Contact forces on a line: energy bounds for AAB, AAC and AABC with masses 1 : 1 : 1

Particles on a continuous line, at zero total momentum, have H = Σpᵢ²/2mᵢ − Σgᵢⱼ δ(xᵢ − xⱼ), with ħ = 1, masses m_A = 1, m_B = 1 and m_C = 1, and couplings g_AA = 1, g_AB = 4, g_AC = 2 and g_BC = 1. Like particles are bosons. Bound the bottom E of the spectrum of AAB, AAC and AABC, and test its stability.

Bounds given as decimals are rounded outwards (lower ones down, upper ones up), and decimal values of ε down. Percentages come from the printed numbers.

Pairs. If the kinetic energy is shared out as Σaᵢⱼpᵢⱼ², with pᵢⱼ conjugate to xᵢ − xⱼ, each attractive pair contributes at least −g²/4a. With μ the reduced mass, the naive a = 1/[2μ(N − 1)], for N particles, drops the pairs' overall motion, and Hall and Post's a = (mᵢ + mⱼ)/(2μΣm) does not. Their optimized version also mixes spectators' momenta into each pᵢⱼ (particles are numbered alphabetically). Percentages are gaps to the best upper bound, relative to its size.
For AAB, the attractive pairs AA and AB get a = (1/2, 1/2) and E ≥ −1/2 + 2 × (−8) = −33/2 (70%), or a = (2/3, 2/3) and E ≥ −3/8 + 2 × (−6) = −99/8 (27%). With p₁₂ = (p₁ − p₂)/2 and p₁₃ = (p₁ − p₃)/2 − (1/6)p₂, the shares can be a = (0.25000, 0.84375), rounded down, and E ≥ −10.482 (7.9%).
For AAC, the attractive pairs AA and AC get a = (1/2, 1/2) and E ≥ −1/2 + 2 × (−2) = −9/2 (57%), or a = (2/3, 2/3) and E ≥ −3/8 + 2 × (−3/2) = −27/8 (18%). With p₁₂ = (p₁ − p₂)/2 and p₁₃ = (p₁ − p₃)/2 − (1/9)p₂, the shares can be a = (0.4192, 0.7776), rounded down, and E ≥ −3.169 (11%).
For AABC, the attractive pairs AA, AB, AC and BC get a = (1/3, 1/3, 1/3, 1/3) and E ≥ −3/4 + 2 × (−12) + 2 × (−3) − 3/4 = −63/2 (113%), or a = (1/2, 1/2, 1/2, 1/2) and E ≥ −1/2 + 2 × (−8) + 2 × (−2) − 1/2 = −21 (42%). With p₁₂ = (p₁ − p₂)/2, p₁₃ = (p₁ − p₃)/2 − (3/22)p₂ − (1/66)p₄, p₁₄ = (p₁ − p₄)/2 + (2/25)p₂ + (4/25)p₃ and p₃₄ = (p₃ − p₄)/2 + (17/98)(p₁ + p₂), the shares can be a = (0.21670, 0.76291, 0.46881, 0.23287), rounded down, and E ≥ −16.98 (15%).

Orderings. Cut space into the orderings of the particles, and split each contact's g into shares y and y′ for the two orderings that meet there. In one ordering, give the particles numbers u that step up by y from left to right. Completing the squares |∂ᵢΨ + 2mᵢuᵢΨ|², with Σmu shifted to 0, absorbs those shares and leaves the energy ε = −2[Σmu² − (Σmu)²/Σm], so E ≥ min ε. One choice is y = g/2. Another is Barta's, 2mᵢuᵢ = −∂ᵢ ln ψ for ψ = exp(−Σκᵢⱼ|xᵢ − xⱼ|) with κ = μg, and then ε is ψ's local energy. Mirror images are counted together.
For AAB, κ = 1/2 (AA) and 2 (AB).
ordering | ε for y = g/2 | 2mu from ψ | its ε
AAB | −7 | −5/2, −3/2, 4 | −49/4
ABA | −16 | −5/2, 0, 5/2 | −25/4
Halving is limited by ABA, where u = (0, 2, 4) and E ≥ −2[20 − 6²/3] = −16 (65%). Barta's choice is limited by AAB, and gives E ≥ −49/4 (26%).
For AAC, κ = 1/2 (AA) and 1 (AC).
ordering | ε for y = g/2 | 2mu from ψ | its ε
AAC | −7/3 | −3/2, −1/2, 2 | −13/4
ACA | −4 | −3/2, 0, 3/2 | −9/4
Halving is limited by ACA, where u = (0, 1, 2) and E ≥ −2[5 − 3²/3] = −4 (40%). Barta's choice is limited by AAC, and gives E ≥ −13/4 (14%).
For AABC, κ = 1/2 (AA), 2 (AB), 1 (AC) and 1/2 (BC).
ordering | ε for y = g/2 | 2mu from ψ | its ε
AABC | −13 | −7/2, −5/2, 7/2, 5/2 | −37/2
AACB | −5 | −7/2, −5/2, 3/2, 9/2 | −41/2
ABAC | −59/2 | −7/2, −1/2, 3/2, 5/2 | −21/2
ABCA | −13 | −7/2, −1/2, 1/2, 7/2 | −25/2
ACAB | −35/2 | −7/2, −1/2, −1/2, 9/2 | −33/2
BAAC | −13 | −9/2, 1/2, 3/2, 5/2 | −29/2
Halving is limited by ABAC, where u = (0, 2, 4, 5) and E ≥ −2[45 − 11²/4] = −59/2 (100%). Barta's choice is limited by AACB, and gives E ≥ −41/2 (39%).

Best shares. Maximizing min ε, with y + y′ ≥ g at each contact, is a convex problem, whose solution is rounded here. The last column compares its multipliers with the orderings' probabilities in the best one-term trial state, each rounded so that they add up to 1. For AAB:
ordering | y | ε | probability
AAB | 0.5, 2.43 | −9.827 | 0.637 / 0.587
ABA | 1.57, 1.57 | −9.860 | 0.363 / 0.413
So E ≥ −9.860, and with six decimals in y, E ≥ −9.839 (1.3%, 0.05 s).
For AAC:
ordering | y | ε | probability
AAC | 0.5, 1.153 | −2.875 | 0.644 / 0.627
ACA | 0.847, 0.847 | −2.870 | 0.356 / 0.373
So E ≥ −2.875, and with six decimals in y, E ≥ −2.873 (0.42%, 0.01 s).
For AABC:
ordering | y | ε | probability
AABC | 0.5, 2.56, −0.23 | −14.83 | 0.184 / 0.171
AACB | 0.5, 1.7, 1.23 | −14.93 | 0.120 / 0.105
ABAC | 1.58, 1.44, 0.48 | −14.93 | 0.202 / 0.227
ABCA | 1.8, 0.5, 1.52 | −14.89 | 0.161 / 0.171
ACAB | 1.29, 0.3, 2.2 | −14.87 | 0.151 / 0.140
BAAC | 2.42, 0.5, 0.71 | −14.89 | 0.182 / 0.186
So E ≥ −14.93, and with six decimals in y, E ≥ −14.89 (0.74%, 0.03 s).

Upper bounds. The state exp(−Σ c × gap between neighbours) is continuous if each rate c depends only on the two groups that the gap separates, and an ordering then has weight Π1/c, as does its mirror image.
For AAB, ψ has c = 5/2 (A|AB) and 4 (B|AA), and the weighted mean of its ε gives E ≤ −115/12. Rates (2.7, 3.8) give −9.684, and a sum of six such terms gives −9.716 (0.4 s).
For AAC, ψ has c = 3/2 (A|AC) and 2 (C|AA), and the weighted mean of its ε gives E ≤ −57/20. Rates (1.6, 1.9) give −2.854, and a sum of six such terms gives −2.861 (0.1 s).
For AABC, ψ has c = 7/2 (A|ABC), 9/2 (B|AAC), 5/2 (C|AAB), 6 (AA|BC) and 4 (AB|AC), and the weighted mean of its ε gives E ≤ −14.63. Rates (3.6, 4.4, 2.7, 5.7, 4.3) give −14.73, and a sum of six such terms gives −14.78 (2.5 s).

Result. The same method bounds the fragments, whose energies are the break-up thresholds. For AAB, −9.839 ≤ E ≤ −9.716. The thresholds obey E(AB) ≥ −4 and E(AA) ≥ −1/4, so AAB is stable by at least 5.7. For AAC, −2.873 ≤ E ≤ −2.861. The thresholds obey E(AC) ≥ −1 and E(AA) ≥ −1/4, so AAC is stable by at least 1.8. For AABC, −14.89 ≤ E ≤ −14.78. The thresholds obey E(AAB) ≥ −9.84, E(ABC) ≥ −6.19, E(AC) + E(AB) ≥ −5.00 and E(AAC) ≥ −2.88, and the rest are no lower than the last, so AABC is stable by at least 4.9.